Smearing bounds for a quantum plasma of two species

Point charges Z fill space on a rigid background of charge density −3/(4πr_s³), with Coulomb forces, in Hartree units. We bound the ground-state energy per particle, ε, at r_s = 0.04, 0.3, 1 and 10.

Species | Fixed share | Z | Mass | Statistics
A | 0.5 | 1 | 1 | Bose
B | 0.5 | 4 | 5 | Bose

Bounds are rounded outwards (lower ones down, upper ones up), and each species' trial energy is rounded up. Gaps come from the printed numbers.

Following Lieb and Narnhofer, smear each charge over a radius R, with a share Q(y) of it within yR. By Newton's theorem that lowers the repulsion, and with the self-energies Z²α/R added the electrostatic energy is positive. Here α = (1 + ∫₀¹Q²/y² dy)/2. The background costs ZβR²/(2r_s³) more, with β = ∫₀¹y² dQ. The best R = r_s∛(Zα/β) bounds the potential energy by −cZ^(5/3)/r_s, where c = (3/2)∛(α²β).

(a) The density ∝ (1 + y)(1 − y³)/y² has Q = (20/21)y + (10/21)y² − (5/21)y⁴ − (4/21)y⁵, so Q²/y² = 400/441 + (400/441)y + (100/441)y² − (200/441)y³ − (260/441)y⁴ − (80/441)y⁵ + (25/441)y⁶ + (40/441)y⁷ + (16/441)y⁸. Then 2α = 1 + 400/441 + 200/441 + 100/1323 − 50/441 − 52/441 − 40/1323 + 25/3087 + 5/441 + 16/3969 = 61069/27783, and β = 20/63 + 5/21 − 10/63 − 20/147 = 115/441. So ∛(α/β) = 1.615 and c ≤ 1.0206.

(b) The density ∝ y³(1 + y)(1 − y⁵) has Q = (154/125)y⁶ + (132/125)y⁷ − (84/125)y¹¹ − (77/125)y¹², so Q²/y² = (23716/15625)y¹⁰ + (40656/15625)y¹¹ + (17424/15625)y¹² − (25872/15625)y¹⁵ − (45892/15625)y¹⁶ − (20328/15625)y¹⁷ + (7056/15625)y²⁰ + (12936/15625)y²¹ + (5929/15625)y²². Then 2α = 1 + 2156/15625 + 3388/15625 + 17424/203125 − 1617/15625 − 45892/265625 − 3388/46875 + 336/15625 + 588/15625 + 5929/359375 = 11128859/9530625, and β = 231/250 + 308/375 − 924/1625 − 66/125 = 253/390. So ∛(α/β) = 0.9655 and c ≤ 0.9071.

(c) The density ∝ (1 − y)/y has Q = 3y² − 2y³, so Q²/y² = 9y² − 12y³ + 4y⁴. Then 2α = 1 + 3 − 3 + 4/5 = 9/5, and β = 3/2 − 6/5 = 3/10. So ∛(α/β) = 1.442 and c ≤ 0.9361.

The uniform ball has α = β = 3/5 and c = 9/10, the best of these. Here ⟨Z^(5/3)⟩ = 0.5 + 0.5 × 10.079 = 5.5395, which one radius for all would raise to ∛(⟨Z²⟩²⟨Z⟩) = ∛(8.5² × 2.5) = 5.6527. The kinetic energy is dropped. From above, bosons take a Bogoliubov state or a bcc crystal of Gaussians. The species are either mixed but independent, or apart in neutral domains, and the table has each one's energy per particle.

r_s | 0.04 | 0.3 | 1 | 10
ε ≥, uniform balls of one radius | −127.2 | −16.96 | −5.088 | −0.5088
ε ≥, (a) | −141.4 | −18.85 | −5.654 | −0.5654
ε ≥, (b) | −125.7 | −16.75 | −5.025 | −0.5025
ε ≥, (c) | −129.7 | −17.29 | −5.186 | −0.5186
ε ≥, uniform balls with R ∝ ∛Z | −124.7 | −16.62 | −4.986 | −0.4986
A mixed | −2.7 (Bogoliubov) | −0.52 (Bogoliubov) | −0.181 (Bogoliubov) | −0.0312 (crystal)
B mixed | −78.5 (Bogoliubov) | −20.63 (crystal) | −7.182 (crystal) | −0.8003 (crystal)
ε ≤, mixed | −40.6 | −10.57 | −3.681 | −0.4157
A apart | −4.2 (Bogoliubov) | −0.82 (Bogoliubov) | −0.293 (Bogoliubov) | −0.0426 (crystal)
B apart | −84.3 (Bogoliubov) | −21.92 (crystal) | −7.688 (crystal) | −0.8605 (crystal)
ε ≤, apart | −44.2 | −11.37 | −3.990 | −0.4515
best gap/(0.9⟨Z^(5/3)⟩/r_s) | 65% | 32% | 20% | 9.4%